Testing six moments of four fermion modes

The c are fermion operators, and n = c†c. Does any state have these means?
  (a) ⟨n₁n₂⟩ = 0.7, ⟨n₂n₄⟩ = 0.2, ⟨n₃n₄⟩ = 0.6, ⟨n₂c†₁c₄⟩ = −0.3, ⟨n₄c†₂c₃⟩ = −0.1, ⟨c†₁c†₂c₄c₃⟩ = 0.3
  (b) ⟨n₁n₂⟩ = 0.25, ⟨n₂n₄⟩ = 0.05, ⟨n₃n₄⟩ = 0.2, ⟨n₂c†₁c₄⟩ = 0.05, ⟨n₄c†₂c₃⟩ = −0.1, ⟨c†₁c†₂c₄c₃⟩ = −0.2
  (c) ⟨n₁n₂⟩ = 0.35, ⟨n₂n₄⟩ = 0.5, ⟨n₃n₄⟩ = 0.55, ⟨n₂c†₁c₄⟩ = −0.3, ⟨n₄c†₂c₃⟩ = 0, ⟨c†₁c†₂c₄c₃⟩ = −0.35
  (d) ⟨n₁n₂⟩ = 0.05, ⟨n₂n₄⟩ = 0.2, ⟨n₃n₄⟩ = 0.05, ⟨n₂c†₁c₄⟩ = −0.1, ⟨n₄c†₂c₃⟩ = 0, ⟨c†₁c†₂c₄c₃⟩ = 0.05

(a) For A = x₁·c₂c₁ + x₂·c₄c₂ + x₃·c₄c₃ with real x, every state has ⟨A†A⟩ = xᵀMx ≥ 0 (the D condition). Here Mᵢⱼ is the real part of ⟨Oᵢ†Oⱼ⟩, for the operators O in A. The given means are real, so the adjoint of each operator has the same mean:
  M₁₁ = ⟨n₁n₂⟩; M₁₂ = −⟨n₂c†₁c₄⟩; M₁₃ = ⟨c†₁c†₂c₄c₃⟩
  M₂₂ = ⟨n₂n₄⟩; M₂₃ = ⟨n₄c†₂c₃⟩
  M₃₃ = ⟨n₃n₄⟩
With the given numbers, M = [[0.7, 0.3, 0.3], [0.3, 0.2, −0.1], [0.3, −0.1, 0.6]]. No principal 2 × 2 minor is negative. Completing squares,
  10xᵀMx = (1/2)(3x₁ + 2x₂ − x₃)² + (1/10)(5x₁ + 9x₃)² − (13/5)x₃².

The squared forms are independent, so a negative coefficient makes xᵀMx negative for some x, and no state has these means. For example, A = c₂c₁ − 2c₄c₂ − c₄c₃ demands ⟨n₁n₂⟩ + 4⟨n₂n₄⟩ + ⟨n₃n₄⟩ + 4⟨n₂c†₁c₄⟩ + 4⟨n₄c†₂c₃⟩ − 2⟨c†₁c†₂c₄c₃⟩ ≥ 0, but 0.7 + 4·0.2 + 0.6 + 4·(−0.3) + 4·(−0.1) − 2·0.3 = −0.1.

(b) With the given numbers, M = [[0.25, −0.05, −0.2], [−0.05, 0.05, −0.1], [−0.2, −0.1, 0.2]]. Completing squares,
  20xᵀMx = (−x₁ + x₂ − 2x₃)² + (2x₁ − 3x₃)² − 9x₃².

No state has these means: A = c₂c₁ + c₄c₂ + c₄c₃ demands ⟨n₁n₂⟩ + ⟨n₂n₄⟩ + ⟨n₃n₄⟩ − 2⟨n₂c†₁c₄⟩ + 2⟨n₄c†₂c₃⟩ + 2⟨c†₁c†₂c₄c₃⟩ ≥ 0, but 0.25 + 0.05 + 0.2 − 2·0.05 + 2·(−0.1) + 2·(−0.2) = −0.2.

(c) With the given numbers, M = [[0.35, 0.3, −0.35], [0.3, 0.5, 0], [−0.35, 0, 0.55]]. Completing squares,
  20xᵀMx = (2/5)(3x₁ + 5x₂)² + (1/11)(−7x₁ + 11x₃)² − (58/55)x₁².

No state has these means: A = 2c₂c₁ − c₄c₂ + c₄c₃ demands 4⟨n₁n₂⟩ + ⟨n₂n₄⟩ + ⟨n₃n₄⟩ + 4⟨n₂c†₁c₄⟩ − 2⟨n₄c†₂c₃⟩ + 4⟨c†₁c†₂c₄c₃⟩ ≥ 0, but 4·0.35 + 0.5 + 0.55 + 4·(−0.3) + 4·(−0.35) = −0.15.

(d) With the given numbers, M = [[0.05, 0.1, 0.05], [0.1, 0.2, 0], [0.05, 0, 0.05]]. Completing squares,
  20xᵀMx = (x₁ + x₃)² + (x₁ + 2x₂)² − x₁².

No state has these means: A = 2c₂c₁ − c₄c₂ − c₄c₃ demands 4⟨n₁n₂⟩ + ⟨n₂n₄⟩ + ⟨n₃n₄⟩ + 4⟨n₂c†₁c₄⟩ + 2⟨n₄c†₂c₃⟩ − 4⟨c†₁c†₂c₄c₃⟩ ≥ 0, but 4·0.05 + 0.2 + 0.05 + 4·(−0.1) − 4·0.05 = −0.15.